Order of two Bloch levels at A in a tetragonal lattice with space group P4/nmm

A particle in the infinite continuum has H = −∇² + V, with

V = 0.2 C₁ − 0.1 C₂
C₁ = cos z
C₂ = sin x sin z + sin y sin z

The coordinates are the phases bᵢ·r of the cell's reciprocal basis, so ∇² = ∂x² + ∂y² + 0.25∂z², with energies in units of ħ²b₁²/2m. Reciprocal vectors G = (h, j, l) have integer entries, and |G|² = h² + j² + 0.25l².

At Bloch vector k = (1/2, 1/2, 1/2), sector A is even under (x, y, z) → (x, −y + π, z), and odd under (y + π, x + π, −z). Sector B is even under (y, x, z) and (x + π, y + π, −z), and odd under (−y + π, −x + π, z). Bound their lowest levels, E_A and E_B, and Δ = E_B − E_A.

Bounds are rounded outwards (lower ones down, upper ones up). Percentages and bounds on Δ come from the printed numbers.

Term by term V ≥ −(0.2×1 + 0.1×2) = −0.4, and subdividing the cell proves V ≥ v = −0.283.

Sector A has symmetrized waves of kinetic energy 0.5625, 1.0625, 2.0625, …, of which six are needed.

function | kinetic energy t | mean square
f₁ = cos(x/2 + y/2) cos(z/2) − sin(x/2 − y/2) cos(z/2) | 0.5625 | 1/2
f₂ = cos(x/2 + y/2) cos(3z/2) − sin(x/2 − y/2) cos(3z/2) | 1.0625 | 1/2
f₃ = cos(x/2 + y/2) cos(5z/2) − sin(x/2 − y/2) cos(5z/2) | 2.0625 | 1/2
f₄ = [sin(3x/2 + y/2) + cos(3x/2 − y/2) + sin(x/2 + 3y/2) − cos(x/2 − 3y/2)] sin(z/2) | 2.5625 | 1
f₅ = [sin(3x/2 + y/2) + cos(3x/2 − y/2) + sin(x/2 + 3y/2) − cos(x/2 − 3y/2)] sin(3z/2) | 3.0625 | 1
f₆ = [sin(3x/2 + y/2) + cos(3x/2 − y/2) + sin(x/2 + 3y/2) − cos(x/2 − 3y/2)] sin(5z/2) | 4.0625 | 1

C₁f₁ = (1/2) f₁ + (1/2) f₂
C₂f₁ = (1/4) f₄ + (1/4) f₅
Vf₁ = 0.1 f₁ + 0.1 f₂ − 0.025 f₄ − 0.025 f₅
C₁f₂ = (1/2) f₁ + (1/2) f₃
C₂f₂ = −(1/4) f₄ + (1/4) f₆
Vf₂ = 0.1 f₁ + 0.1 f₃ + 0.025 f₄ − 0.025 f₆

So f₁ has energy θ = 0.5625 + 0.1 = 0.6625, and squared couplings (after normalization) w₂ = 0.1² = 0.01, w₄ = 0.025²×2 = 0.00125 and w₅ = 0.025²×2 = 0.00125. Orthogonal to f₁ and f₂, H ≥ t + v ≥ 2.0625 − 0.283 = 1.7795. So E = 0.6367 is a lower bound if the Schur complement of H − E on f₁ and f₂ is nonnegative. Each other function lowers that by at most the product of its couplings over t + v − E, which leaves 1/2 × [[a, b], [b, c]], with
a = 0.0258 − 0.00125/1.6428 − 0.00125/2.1428 ≥ 0.02445
c = 0.4258 − 0.01/1.1428 − 0.00125/1.6428 − 0.00125/3.1428 ≥ 0.41589
|b| = |0.1 + 0.00125/1.6428| ≤ 0.10077
As a > 0 and ac ≥ b², E_A ≥ 0.6367. From above, f₁ + u f₂ has energy (0.6625 + 0.2 u + 1.0625 u²)/(1 + u²), and u = −0.24 gives E_A ≤ 0.6389.

Sector B starts at t = 0.5625, 1.0625, 2.0625, …, of which six are needed.

function | t | mean square
g₁ = cos(x/2 + y/2) sin(z/2) | 0.5625 | 1/4
g₂ = cos(x/2 + y/2) sin(3z/2) | 1.0625 | 1/4
g₃ = cos(x/2 + y/2) sin(5z/2) | 2.0625 | 1/4
g₄ = sin(3x/2 + y/2) cos(z/2) + sin(x/2 + 3y/2) cos(z/2) | 2.5625 | 1/2
g₅ = sin(3x/2 + y/2) cos(3z/2) + sin(x/2 + 3y/2) cos(3z/2) | 3.0625 | 1/2
g₆ = sin(3x/2 + y/2) cos(5z/2) + sin(x/2 + 3y/2) cos(5z/2) | 4.0625 | 1/2

C₁g₁ = −(1/2) g₁ + (1/2) g₂
C₂g₁ = (1/4) g₄ − (1/4) g₅
Vg₁ = −0.1 g₁ + 0.1 g₂ − 0.025 g₄ + 0.025 g₅
C₁g₂ = (1/2) g₁ + (1/2) g₃
C₂g₂ = (1/4) g₄ − (1/4) g₆
Vg₂ = 0.1 g₁ + 0.1 g₃ − 0.025 g₄ + 0.025 g₆

Here θ = 0.5625 − 0.1 = 0.4625, and w₂ = 0.1² = 0.01, w₄ = 0.025²×2 = 0.00125 and w₅ = 0.025²×2 = 0.00125. Keeping g₁ and g₂, with E = 0.445 below 2.0625 − 0.283:
a = 0.0175 − 0.00125/1.8345 − 0.00125/2.3345 ≥ 0.01628
c = 0.6175 − 0.01/1.3345 − 0.00125/1.8345 − 0.00125/3.3345 ≥ 0.60895
|b| = |0.1 − 0.00125/1.8345| ≤ 0.09932
As a > 0 and ac ≥ b², E_B ≥ 0.445. From above, g₁ + u g₂ has energy (0.4625 + 0.2 u + 1.0625 u²)/(1 + u²), and u = −0.16 gives E_B ≤ 0.4463.

So far −0.1939 ≤ Δ ≤ −0.1904, which already puts B lower. Now let P project on a sector's n functions of least kinetic energy, listed above or not. Ritz's upper bound ignores the rest. Schur's lower bound keeps the couplings to them, but lowers V to −0.283 among them. Aronszajn's lowers W = V + 0.283 ≥ 0 to WP(PWP)⁻¹PW, and also bounds the second level, which Temple's inequality needs.

sector | n | Ritz (upper) | Schur | Aronszajn | Temple | (upper − best lower)/splitting | time
A | 1 | 0.663 | 0.604 | 0.610 | 0.597 | 28% | 4 ms
A | 3 | 0.6386 | 0.6368 | 0.6368 | 0.6315 | 0.94% | 4 ms
A | 7 | 0.637112 | 0.637080 | 0.637080 | 0.636886 | 0.017% | 4 ms
A | 16 | 0.63708313 | 0.63708290 | 0.63708290 | 0.63708009 | 0.00012% | 5 ms
B | 1 | 0.463 | 0.432 | 0.436 | 0.430 | 14% | 4 ms
B | 3 | 0.44612 | 0.44512 | 0.44513 | 0.44276 | 0.52% | 4 ms
B | 7 | 0.445236 | 0.445219 | 0.445219 | 0.445149 | 0.0089% | 4 ms
B | 16 | 0.44522074 | 0.44522061 | 0.44522061 | 0.44521961 | 6.8×10⁻⁵% | 5 ms

Hence −0.19186252 ≤ Δ ≤ −0.19186216, and B is lower. Among all the levels at this k (uncertified), E_A is shared by bands 5 and 6 and E_B is shared by bands 3 and 4.

First-order perturbation theory gives Δ = −0.2. Second order gives 0.6625 − 0.01/0.5 − 0.00125/2 − 0.00125/2.5 ≈ 0.64138 for A, which is provably too high, by about 2.2% of |Δ|. For B it gives 0.4625 − 0.01/0.5 − 0.00125/2 − 0.00125/2.5 ≈ 0.44138, which is provably too low, by about 2.0% of |Δ|.

Against E_A ≈ 0.63708291 (from a more precise calculation), at n = 7 the Ritz value, 0.63711158, is 0.00002867 too high and the Schur bound, 0.63708035, is 0.00000256 too low. The omitted part of the state has mean kinetic energy 4.1 and mean potential −0.01 (uncertified), where the bound assumes −0.283. Giving every omitted function the least of their kinetic energies, 3.5625, makes the Schur bound 0.63707419, which multiplies its error by 3.4. Using the floor −0.4 instead makes the Schur bound 0.63707915, which multiplies its error by 1.5.